Onsager's bound for 70 line charges in a round harmonic trap

70 classical line charges (or point vortices) move in a plane: 30 of kind A (charge q = 2, stiffness s = 1), 20 of kind B (charge q = 3, stiffness s = 6) and 20 of kind C (charge q = 1, stiffness s = 8). A pair at distance r has the energy −qq′ ln r, and the trap gives each particle qsρ²/2, where ρ is its distance from the centre. Enclose the lowest energy E₀.

Bounds are rounded outwards (lower ones down, upper ones up). Percentage gaps come from the printed bounds, and shares of the gap are rounded so that they add up.

Onsager's idea is to smear each charge over a disc of radius a. By Newton's theorem that can only lower the repulsions, and it adds the self-energy q²(1/8 − ½ ln a). The result is a charged fluid, whose energy is convex in its density, so it can't lie below the fluid's equilibrium.

The fluid. A layer that encloses the charge y balances at ρ² = y/s, and adds (y/2)(1 − ln(y/s)) per unit charge, whose integral is y²(3/8 − ¼ ln(y/s)). Stiffer kinds lie inside, with empty gaps between them.
kind | y | ρ | energy
C | 0 to 20 | 0 to 1.581 | 58.371
B | 20 to 80 | 1.826 to 3.651 | −1774.030
A | 80 to 140 | 8.944 to 11.832 | −12252.805
The total is −13968.464.

Smearing also raises a particle's trap energy by (1/4)qsa². The two costs are least at a² = q/s, when the disc has the fluid's density, and then total q²(3/8 − ½ ln a). The table uses the unrounded a.
kind | a | cost each | cost in all
A | 1.4142 | 0.80685 | 24.206
B | 0.7071 | 4.93458 | 98.692
C | 0.3536 | 0.89486 | 17.897
Subtracting 140.795 gives E₀ ≥ −14109.26.

The best of 300 numerical descents gives −14109.26 ≤ E₀ ≤ −14102.39. Its particles lie at these ρ:
kind | fluid | crystal | 2a | median distance to the nearest particle of any kind
A | 8.94–11.83 | 15 at 10.22, 15 at 10.66 | 2.83 | 2.22
B | 1.83–3.65 | 5 at 2.18–2.20, 5 at 2.71–2.73, 10 at 3.17 | 1.41 | 1.17
C | 0.00–1.58 | 1 at 0.08, 5 at 0.58–0.68, 1 at 0.93, 13 at 1.09–1.45 | 0.71 | 0.61

Overlapping discs account for 14.7% of the gap (uncertified, from unrounded values): 30 AA pairs within 2.83, the closest at 2.22 (9.0%); 20 BB pairs within 1.41, the closest at 1.17 (5.4%) and 33 CC pairs within 0.71, the closest at 0.59 (0.3%). The rest is the smeared crystal's energy above the fluid's. Relative to Σq² = 320, the gap is 2.1%. Other shapes, each at its best size, do no better:
smearing | lower bound | gap
hollow rings | −14124.8 | 7.0%
Gaussian clouds | −14115.5 | 4.1%
discs of one radius, 0.743 | −14136.1 | 11%